The one-dimensional exponential model of [H–He–H–H]⁺

Four electrons on a continuous line repel by w(r) = exp(−r/3), in atomic units. Fixed nuclei of charges 1, 2, 1 and 1 at x = −4, −2.5, 1.5 and 4 attract each with v(x) = −exp(−|x + 4|/3) − 2 exp(−|x + 2.5|/3) − exp(−|x − 1.5|/3) − exp(−|x − 4|/3). E is the lowest singlet, and E′ the lowest triplet. Nuclear repulsion is not included.

Bounds, including those on v and orbital energies, are rounded outwards (lower ones down, upper ones up). Gaps come from the printed numbers.

Cutting the line at ±14 with Neumann conditions can only lower E, and v ≥ −0.088 outside. With one, two, three or four electrons out there, their repulsion dropped and the rest bounded as below, the energy is at least −5.571 − 0.088 = −5.659, −4.242 − 2 × 0.088 = −4.418, −2.470 − 3 × 0.088 = −2.734 or −4 × 0.088 = −0.352. So a lower bound for |x| < 14 holds on the whole line, up to −5.659.

At the nuclei, v(−4) = −1 − 2 exp(−0.5) − exp(−11/6) − exp(−8/3) = −2.442, v(−2.5) = −exp(−0.5) − 2 − exp(−4/3) − exp(−13/6) = −2.985, v(1.5) = −exp(−11/6) − 2 exp(−4/3) − 1 − exp(−5/6) = −2.122 and v(4) = −exp(−8/3) − 2 exp(−13/6) − exp(−5/6) − 1 = −1.733. Inside the cuts, orbitals 1 to 5 have energies of at least −2.470, −1.940, −1.732, −1.448, −1.192. Dropping w gives E ≥ −2 × 2.470 − 2 × 1.940 = −8.820.

A preliminary trial state gives E ≤ −6.35. Bazley's inequality w ≥ P[P(w + c)⁻¹P]⁻¹P − c holds for any projection P and shift c > 0. If P keeps the orbital products with energy under the cutoff −6.35 + 6c, all others stay at or above −6.35, and a finite matrix gives the bound. Projected singly, the pairs in the orbitals (1,1,2,2), even or odd under exchange, would trade means for harmonic means:
pair | number | ⟨w⟩ | 1/⟨1/(w + 0.02)⟩ − 0.02
(1,1) even | 1 | 0.732 | 0.683
(1,2) odd | 3 | 0.484 − 0.062 ≈ 0.422 | 0.351
(1,2) even | 1 | 0.484 + 0.062 ≈ 0.546 | 0.422
(2,2) even | 1 | 0.527 | 0.376
First order is about −8.820 + 0.732 + 3 × 0.422 + 0.546 + 0.527 ≈ −5.749. The cutoff −6.23 keeps 127 singlets and gives −6.364. The best trial state's main configurations in the first eight orbitals have these uncertified weights.
orbitals | energy | in that matrix's lowest state | in the best trial state
(1,1,2,3) | −2 × 2.470 − 1.940 − 1.732 = −8.612 | 0.2976 | 0.2964
(1,1,2,4) | −2 × 2.470 − 1.940 − 1.448 = −8.328 | 0.2370 | 0.2362
(1,1,2,2) | −2 × 2.470 − 2 × 1.940 = −8.820 | 0.1949 | 0.1946
(1,1,2,5) | −2 × 2.470 − 1.940 − 1.192 = −8.072 | 0.0573 | 0.0569
(1,1,3,4) | −2 × 2.470 − 1.732 − 1.448 = −8.120 | 0.0418 | 0.0414
(1,1,3,3) | −2 × 2.470 − 2 × 1.732 = −8.404 | 0.0367 | 0.0362
(1,2,2,3) | −2.470 − 2 × 1.940 − 1.732 = −8.082 | 0.0333 | 0.0330
all others | – | 0.1014 | 0.1053

Rayleigh–Ritz with walls at ±14 gives upper bounds, and gaps are relative to w's effect, 2.46.
c | cutoff | Neumann states | lower | upper | gap | time
0.02 | −6.23 | 127 | −6.3637 | −6.3555 | 0.33% | 80 ms
0.15 | −5.45 | 319 | −6.3602 | −6.3565 | 0.15% | 0.14 s
0.3 | −4.55 | 814 | −6.3589 | −6.3568 | 0.085% | 0.41 s
So −6.3589 ≤ E ≤ −6.3568. Removing electrons in turn (the least spin is lowest, by Lieb–Mattis) leaves [H–He–H–H]²⁺ in [−5.57054, −5.56981], costing 0.78626 to 0.78909, then [H–He–H–H]³⁺ in [−4.24125, −4.24122], costing 1.32856 to 1.32932, then [H–He–H–H]⁴⁺ in [−2.46944, −2.46943], costing 1.77178 to 1.77182.

The same method encloses the other state.
state | bound without w (inside the cuts) | main orbitals and weight | lower | upper | minus E
lowest triplet | −8.612 | (1,1,2,3), 33% | −6.2619 | −6.2600 | [0.0949, 0.0989]

Moving the four nuclei gives:
spacings | nuclear repulsion | that plus E | E′ − E
0.5, 3, 1.5 | 3.9818 | [−3.4897, −3.4870] | [0.2365, 0.2428]
1, 3.5, 2 | 3.2267 | [−3.6603, −3.6580] | [0.1527, 0.1584]
1.5, 4, 2.5 | 2.63333 | [−3.7256, −3.7234] | [0.0949, 0.0989]
2, 4.5, 3 | 2.1618 | [−3.7349, −3.7323] | [0.0555, 0.0613]
3, 5.5, 4 | 1.4777 | [−3.6878, −3.6852] | [0.0163, 0.0227]
So along this path the total has a local minimum between (1.5, 4, 2.5) and (3, 5.5, 4).